The ground-state spin of Mn₁₂ as a strip of 10 edge-sharing triangles

All 12 sites are Mn³⁺ (s = 2). H = Σ J Sᵢ·Sⱼ over 21 bonds (model values, cm⁻¹):
J = 20 on 2–4, 3–5, 8–10, 9–11
J = 10 on 2–3, 10–11
J = 6 on 1–2, 3–4, 4–5, 4–6, 5–6, 5–7, 6–7, 6–8, 7–8, 7–9, 8–9, 9–10, 11–12
J = −4 on 1–3, 10–12
Without diagonalizing, which total spin from 0 to 24 has the least energy E(S)? M is the total Sᶻ.

Bounds, including those in the coupled state's steps, are rounded outwards (lower ones down, upper ones up). Differences and the percentage come from the printed bounds.

Lieb–Mattis fails on the loop 2–3–4–2, with its 3 antiferromagnetic bonds. A best collinear state turns 2, 5, 6, 9, 10, 12 down and frustrates 3–4, 5–6, 7–8, 9–10, for an energy −744 + 2×96 = −552 and |M| = 0.

S(A) sums the spins on the sites A, and a ⊗ b → c gives the sizes of two spins and of their sum. In a coupled state Sᵢ acts as gᵢS(A) (projection theorem), with g = 1 at first. Joining A to B adds the energy K times the product S(A)·S(B), where K = Σ J gᵢgⱼ over the bonds between them:
  Align S(1,3,4) to 6: g = 1/3, inner bonds −4×4 + 6×4 = 8.
  Align S(6,10) to 4: g = 1/2.
  Align S(9,12) to 4: g = 1/2.
  S(6,10) with S₈, 4 ⊗ 2 → 2: product (6 − 20 − 6)/2 = −10, K = 6×(1/2) + 20×(1/2) = 13, energy −130; g scales by (20 − 10)/6 = 5/3 and −2/3.
  S(6,8,10) with S(9,12), 2 ⊗ 4 → 6: product (42 − 6 − 20)/2 = 8, K = 6×(−2/3)×(1/2) + 6×(1/2)×(5/6) − 4×(1/2)×(5/6) = −7/6, energy −28/3; g scales by (6 + 8)/42 = 1/3 and 2/3.
  S(6,8,9,10,12) with S₁₁, 6 ⊗ 2 → 4: product (20 − 42 − 6)/2 = −14, K = 20×(1/3) + 10×(5/18) + 6×(1/3) = 103/9, energy −1442/9; g scales by (42 − 14)/20 = 7/5 and −2/5.
  S₅ with S(6,8…12), 2 ⊗ 4 → 6: product (42 − 6 − 20)/2 = 8, K = 6×(7/18) = 7/3, energy 56/3; g scales by (6 + 8)/42 = 1/3 and 2/3.
  S(1,3,4) with S₂, 6 ⊗ 2 → 4: product (20 − 42 − 6)/2 = −14, K = 6×(1/3) + 10×(1/3) + 20×(1/3) = 12, energy −168; g scales by (42 − 14)/20 = 7/5 and −2/5.
  S(1,2,3,4) with S₇, 4 ⊗ 2 → 6: product (42 − 20 − 6)/2 = 8, K = 0, energy 0; g scales by (20 + 8)/42 = 2/3 and 1/3.
  S(1,2,3,4,7) with S(5,6,8…12), 6 ⊗ 6 → 0: product (0 − 42 − 42)/2 = −42, K = 20×(14/45)×(1/3) + 2×6×(14/45)×(1/3) + 6×(7/27)×(14/45) + 6×(1/3)×(1/3) + 6×(7/27)×(1/3) + 6×(−28/135)×(1/3) = 1852/405, energy < −192.059.
So min E ≤ 8 − 130 − 28/3 − 1442/9 + 56/3 − 168 − 192.059 < −632.94, with S = 0. A matrix-product state certifies E(0) ≤ −666.7. Any sector with a lower bound above that is out.

Split H − 44M into solvable pieces, whose minima add up to a lower bound. M′ is a piece's own M:
  4.5 S₁·S₂ − 11M′ is least at 2 ⊗ 2 → 2: 4.5×(−3) − 11×2 = −35.5; likewise S₁₁·S₁₂
  −4 S₁·S₃ is least at 2 ⊗ 2 → 4: 4×(−4) = −16; likewise S₁₀·S₁₂
  10.5 S₂·S₄ − 10.5M′ is least at 2 ⊗ 2 → 0: 10.5×(−6) − 10.5×0 = −63; likewise S₉·S₁₁
  14 S₃·S₅ − 14M′ is least at 2 ⊗ 2 → 0: 14×(−6) − 14×0 = −84; likewise S₈·S₁₀
  3 S₄·S₆ − 9M′ is least at 2 ⊗ 2 → 2: 3×(−3) − 9×2 = −27; likewise S₇·S₉
  S₂·S(1,3) − 4M′ is least at 2 ⊗ 4 → 3: −7 − 4×3 = −19; likewise S₁₁·S(10,12)
  0.5 S₂·S(1,4) − 1.5M′ is least at 2 ⊗ 4 → 2: 0.5×(−10) − 1.5×2 = −8; likewise S₁₁·S(9,12)
  3 S₅·S(3,7) − 9M′ is least at 2 ⊗ 4 → 2: 3×(−10) − 9×2 = −48; likewise S₈·S(6,10)
  3 S(2,3,4)² − 12M′ is least at spin 1: 3×2 − 12×1 = −6; likewise S(9,10,11)²
  1.5 S(4,5,6)² − 6M′ is least at spin 1: 1.5×2 − 6×1 = −3; likewise S(7,8,9)²
  1.5 S(5,6,7)² − 10M′ is least at spin 3: 1.5×12 − 10×3 = −12; likewise S(6,7,8)²
  3 S(2,5)·S(3,4) − 5M′ is least at 4 ⊗ 4 → 1: 3×(−19) − 5×1 = −62; likewise S(8,11)·S(9,10)
Bonds in several pieces get their full J: 4.5 + 1 + 0.5 = 6 on 1–2; 6 + 3 + 1 = 10 on 2–3; 10.5 + 6 + 3 + 0.5 = 20 on 2–4; 14 + 2×3 = 20 on 3–5; 2×3 = 6 on 4–5, 4–6, 5–6, 5–7, 6–7 (and bonds equivalent by symmetry). The pieces' fields total 11 + 4 + 1.5 = 16.5 on 1, 12; 12 + 11 + 10.5 + 5 + 4 + 1.5 = 44 on 2, 11; 14 + 12 + 9 + 5 + 4 = 44 on 3, 10; 12 + 10.5 + 9 + 6 + 5 + 1.5 = 44 on 4, 9; 14 + 10 + 9 + 6 + 5 = 44 on 5, 8; 2×10 + 2×9 + 6 = 44 on 6, 7. The field missing on single spins costs at most 2×27.5×2 = 110. Subtract the squares' s(s+1) terms, 216. The sum is −2×35.5 − 2×16 − 2×63 − 2×84 − 2×27 − 2×19 − 2×8 − 2×48 − 2×6 − 2×3 − 2×12 − 2×62 − 110 − 216 = −1093, so at M = S, E(S) ≥ −1093 + 44S. That reaches −666.7 at S ≈ 9.69, and excludes S ≥ 10.

A moment bound minimizes ⟨H⟩ requiring only ⟨O†O⟩ ≥ 0 for spin polynomials O of a given degree, and that S² acts as S(S+1) in the moments used. Optimality adds two facts about a sector's lowest state: ⟨[H, Sᵢ·Sⱼ×Sₖ]⟩ = 0, and ⟨[O, [H, O]]⟩ ≥ 0 for O = Σ c Sᵢ·Sⱼ. Certified bounds on E(S) (costs are for S = 0), with a dash where one wasn't run:
S | multiplets | degree 1 (36 moments, <0.1 s) ≥ | degree 2 (1167, 2 s) ≥ | + optimality (1167, 2 s) ≥ | trial ≤
0 | 383,251 | −828.01 | −669.46 | −668.83 | −666.70
1 | 1,106,886 | −828.94 | −669.51 | −668.92 | −666.34
2 | 1,709,566 | −829.68 | −669.18 | −668.60 | −665.50
3 | 2,134,286 | −829.60 | −668.13 | −667.51 | −663.93
4 | 2,353,626 | −828.19 | −665.77 | – | –
5 | 2,371,666 | −824.81 | −661.00 | – | –
6 | 2,219,426 | −818.54 | −652.33 | – | –
7 | 1,945,581 | −808.12 | −638.37 | – | –
8 | 1,605,251 | −792.02 | −617.63 | – | –
9 | 1,249,666 | −768.14 | −581.92 | – | –
The spins not listed are already excluded.

Degree 1 removes none; degree 2 removes S = 4 to 9; optimality removes none. E(0) is enclosed to 2.13 cm⁻¹ (0.32% of 666.7). The bounds don't decide among S = 0 to 3. The trial energy for S = 1 is 0.36 cm⁻¹ above that for 0, and E(1) is enclosed to 2.58.

Uncertified, symmetrized ⟨Sᵢ·Sⱼ⟩ at S = 0 in the last relaxation (trial state in brackets), for one bond of each symmetry class: −4.29 (−4.31) on 1–2, 3.42 (3.45) on 1–3, −3.93 (−3.96) on 2–3, −5.09 (−5.07) on 2–4, 3.31 (3.38) on 3–4, −5.43 (−5.39) on 3–5, −3.42 (−3.50) on 4–5, −4.30 (−4.29) on 4–6, 2.88 (3.01) on 5–6, −3.66 (−3.71) on 5–7, −4.73 (−4.74) on 6–7.